Ground state of 21 particles with the Riesz repulsion 1/r² on a hemisphere

21 identical classical particles lie on the part z ≥ 0 of the sphere ρ² + z² = 1 (ρ is the distance from the z axis). Each of the 210 pairs adds v = 1/r², with r the straight-line distance. Enclose the lowest energy E₀ over all configurations.

Bounds, including the cost of any other n, are rounded outwards (lower ones down, upper ones up) after allowing for numerical error, which can move even a round value. Gaps come from the printed bounds.

The tangent in r² at r = 1.45 gives v ≥ 0.95124 − 0.22622r² (rounded outwards). All points lie in a ball of squared radius 1, so Σ_pairs r² ≤ 441, and E₀ ≥ 99.9. A regular 21-gon at ρ = 1 has the distances 0.298, 0.59, 0.868, 1.127, 1.36, 1.564, 1.732, 1.862, 1.95, 1.994. Unrounded, they give v = 11.2544, 2.87751, 1.32799, 0.787825, 0.540383, 0.408991, 0.333333, 0.288508, 0.263024, 0.251404, so E₀ ≤ 386.

The best of 600 numerical descents (point group Cs), with its particles grouped by place on the meridian, and with distances and energies from the unrounded positions:
particles | ρ | z | azimuths φ (°) | nearest r | Σv within
3 | 0.37 to 0.38 | 0.92 to 0.93 | 28 148 267 | 0.62 to 0.63 | 6.99
7 | 0.79 to 0.84 | 0.54 to 0.62 | 18 71 120 175 224 278 328 | 0.62 to 0.65 | 20.87
11 | 1 | 0 | 0 34 66 99 132 164 197 230 262 296 328 | 0.55 to 0.56 | 55.05
Pairs between rows add 29.38 (1 with 2), 17.82 (1 with 3), 67.17 (2 with 3). The total, verified and rounded up, gives E₀ ≤ 197.28.

Let K(x, x′) = Σ_m K_m(s, s′) cos m(φ − φ′), s being the place on the meridian. If each K_m is a positive semidefinite form in a few functions of s, then Σ_ij K, with i = j included, is a sum of squares. Subtracting it and sharing the one-body terms among the pairs gives E₀ ≥ 210 min [v − 2K(x, x′) + W(x) + W(x′)] with W = −K(x, x)/20. With functions adapted to the trial configuration above, a semidefinite program picks K at sampled positions, and the minimum is then bounded rigorously on small cells that cover all positions. Its dual, the relaxed optimum, is a pair distribution that no configuration need have. The table gives its (uncertified) particle count and mean z in zones cut midway between the rows above. Gaps are relative to 21a|v′(a)| = 134, with a = 0.560 the median nearest distance.
functions for m = 0, 1, … | relaxed optimum | lower bound | gap | seconds
4 2 1 1 | 5.29 at 0.82, 0.11 at 0.66, 15.6 at ≈0 | 145.9 | 38% | 5.4
5 3 3 2 1 1 | 1.04 at 0.99, 6.3 at 0.69, 13.66 at ≈0 | 176.3 | 16% | 5.5
6 5 4 4 3 2 2 1 1 | 2.19 at 0.93, 6.83 at 0.62, 11.98 at ≈0 | 194.18 | 2.3% | 7.3
8 7 6 6 5 5 4 3 3 2 2 1 1 | 2.71 at 0.93, 7.17 at 0.58, 11.12 at ≈0 | 197.03 | 0.19% | 11
11 9 9 8 8 7 7 6 6 5 4 4 3 3 2 2 1 | 2.73 at 0.93, 7.14 at 0.58, 11.13 at ≈0 | 197.14 | 0.10% | 16

A harmonic costs nothing on a thin ring where its own sum vanishes. On the trial's largest row, the unrounded angles give Σ_ij cos m(φ − φ′) = 0.0002, 4×10⁻⁶, 0.004, 0.04, 4×10⁻⁵, 3×10⁻⁵, 0.11, 0.02, 4×10⁻⁵, 0.02, 120.31, 0.03, 0.0003, 0.1 for m = 1 to 14. Of the best kernel's gap of 0.14 (with shares from unrounded values), 21% is the trial's Σ_ij K, led by m = 7 (9%) and m = 0 (4%). Passing from sampled positions to whole cells loses 49%, and the rest is pairs above the minimum.

The number n of particles with z > cos(13π/64) ≈ 0.803 is 3 in the trial and 2.73 in the best kernel's relaxed optimum. Once n is fixed, pairs with two, one or no particles there can have separate minima. For n = 3 a new kernel gives 3 × 0.97299 + 54 × 0.95202 + 153 × 0.93357 ≥ 197.16. One more kernel is made for n = 0 to 2 together and one for n = 4 to 21 together (70 s in all), and each n takes the best bound from any kernel, the earlier ones included:
n | E, at least
0 | 198.10
1 | 197.96
2 | 197.38
3 | 197.16
4 | 197.82
5 | 198.68
6 to 21 | 199.53
Every ground state thus has n = 3, and any other n costs at least 0.1 more. In all, 197.16 ≤ E₀ ≤ 197.28, a gap of 0.090% against the tangent's 73%.